The Ising ferromagnet in a field on a three-dimensional net with coordination 4 and 7, from its Lee–Yang zeros

The infinite net has sites A, B and C in each cell (r₁,r₂,r₃). The bonds are A–A(1,0,0), A–A(0,1,0), A–B, A–B(0,1,0), A–C(0,0,−1), B–C, B–C(0,−1,0), C–C(1,0,0), C–C(0,1,0) and their translates, where a bare letter means cell 0. Relative to all spins up, each bond of unlike spins has weight u = e^(−2βJ) = 3/4, and each down spin z = e^(−2βh) = 1/2. Bound p = lim (ln Z)/N per site.

Bounds are rounded outwards (lower ones down, upper ones up), and the table's gaps come from the printed numbers.

By Lee and Yang all zeros lie at z = e^(iθ), so p is the mean of g(x) = ½ ln(1/4 + (1/2)x) over x = 2 − 2cos θ in [0, 4], and g's derivatives alternate in sign. The cluster expansion p = Σ bₖzᵏ gives cₖ = ⟨cos kθ⟩ = −k bₖ, and then ⟨x⟩ = 2 − 2c₁, ⟨x²⟩ = 6 − 8c₁ + 2c₂, and so on.

A cell has one site of coordination 4 and two sites of coordination 7, nine bonds, two triangles and five four-rings. Expanding the density of down spins on Weitz's tree of self-avoiding walks gives, per cell of three sites:
3b₁ = u⁴ + 2u⁷, so c₁ ≈ −0.1945
3b₂ = −(1/2)u⁸ + 4u⁹ − 4u¹¹ + 5u¹² − 6u¹⁴, so c₂ ≈ −0.08854
3b₃ = 2u¹¹ + (7/3)u¹² − 8u¹³ + 20u¹⁴ + 6u¹⁵ − 50u¹⁶ + 20u¹⁷ + 28u¹⁸ − 50u¹⁹ + (92/3)u²¹, so c₃ ≈ −0.07345
3b₄ = 5u¹⁴ − 4u¹⁵ + (71/4)u¹⁶ + 32u¹⁷ − 122u¹⁸ + 88u¹⁹ + 178u²⁰ − 480u²¹ + 9u²² + 596u²³ − (717/2)u²⁴ − 232u²⁵ + 464u²⁶ − 194u²⁸, so c₄ ≈ −0.05415
3b₅ = 2u¹⁶ + 6u¹⁷ + 76u¹⁹ − (534/5)u²⁰ + 30u²¹ + 542u²² − 1432u²³ − 136u²⁴ + 3402u²⁵ − 3696u²⁶ − 2658u²⁷ + 8209u²⁸ − 1410u²⁹ − 6878u³⁰ + 4938u³¹ + 2064u³² − 4332u³³ + (6902/5)u³⁵, so c₅ ≈ −0.04280
The next cₖ are about −0.0336, −0.0253.

For k = 0, 1, …, the moments mₖ = ⟨xᵏ⟩ begin 1, 9785/4096, then about 7.37858, 24.9181, 87.8878, 318.035. The means of (4 − x)xᵏ begin 6599/4096, then about 2.17709, 4.59619, 11.7847, 33.5159. These means, and the rules and series below, use the unrounded cₖ.

A Gauss, Radau or Lobatto rule replaces the spectrum by a few weighted nodes with the same moments up to order K, fixing none, one or both ends of x's range as nodes. The others are the roots of a polynomial that is orthogonal under the weight which vanishes at those ends. The rule integrates a Hermite interpolant of g, whose remainder has one sign, so rules with a node at 0 give lower bounds and the others upper bounds.
K = 1: Lobatto gives 0.40277 g(0) + 0.59723 g(4) ≈ −0.27918 + 0.24216, so p ≥ −0.038.
   Gauss gives g(2.389), so p ≤ 0.184.
K = 2: Radau gives 0.2266 g(0) + 0.7734 g(3.089) ≈ −0.157 + 0.226, so p ≥ 0.069.
   Radau gives 0.60826 g(1.3513) + 0.3917 g(4) ≈ −0.023 + 0.159, so p ≤ 0.136.
K = 3: Lobatto gives 0.14496 g(0) + 0.54596 g(2.111) + 0.30908 g(4) ≈ −0.1005 + 0.0728 + 0.1253, so p ≥ 0.097.
   Gauss, from the roots of x² − 4.3617x + 3.0412, gives 0.4206 g(0.8713) + 0.5794 g(3.490) ≈ −0.079 + 0.200, so p ≤ 0.121.
K = 4: Radau, from the roots of x² − 5.1331x + 5.4238, gives 0.09952 g(0) + 0.41418 g(1.4879) + 0.4863 g(3.645) ≈ −0.0690 − 0.0013 + 0.1772, so p ≥ 0.1069.
   Radau, from the roots of x² − 3.36937x + 1.70024, gives 0.3126 g(0.6180) + 0.44355 g(2.7514) + 0.2438 g(4) ≈ −0.0909 + 0.1078 + 0.0989, so p ≤ 0.1158.

Gaps are relative to the last row's midpoint, p ≈ 0.113.
K | p ≥ | p ≤ | gap/p
5 | 0.1103 | 0.1139 | 3.2%
6 | 0.1116 | 0.1132 | 1.4%
7 | 0.11221 | 0.11282 | 0.54%
These rules and 7 exact moments took 1 s. Up to K = 1 the lower rules don't beat the trivial p ≥ 0. The cluster expansion begins with about 0.09723 + 0.01107 + 0.003061 + 0.0008461 ≈ 0.1122. Over a range of z, K = 7 gives:
z | p ≥ | p ≤
1/10 | 0.019914 | 0.019915
1/4 | 0.051825 | 0.051829
1/2 | 0.11221 | 0.11282
3/4 | 0.180 | 0.192
9/10 | 0.211 | 0.255

The magnetization is M = ⟨(3/4)/(1/4 + (1/2)x)⟩. That function's derivatives have the opposite signs, so the K = 7 rules swap sides and give 0.7288 ≤ M ≤ 0.7378. Using only |cₖ| ≤ 1 beyond order 7 would leave a gap of 0.0018 in p, 3.0 times the one in the row K = 7.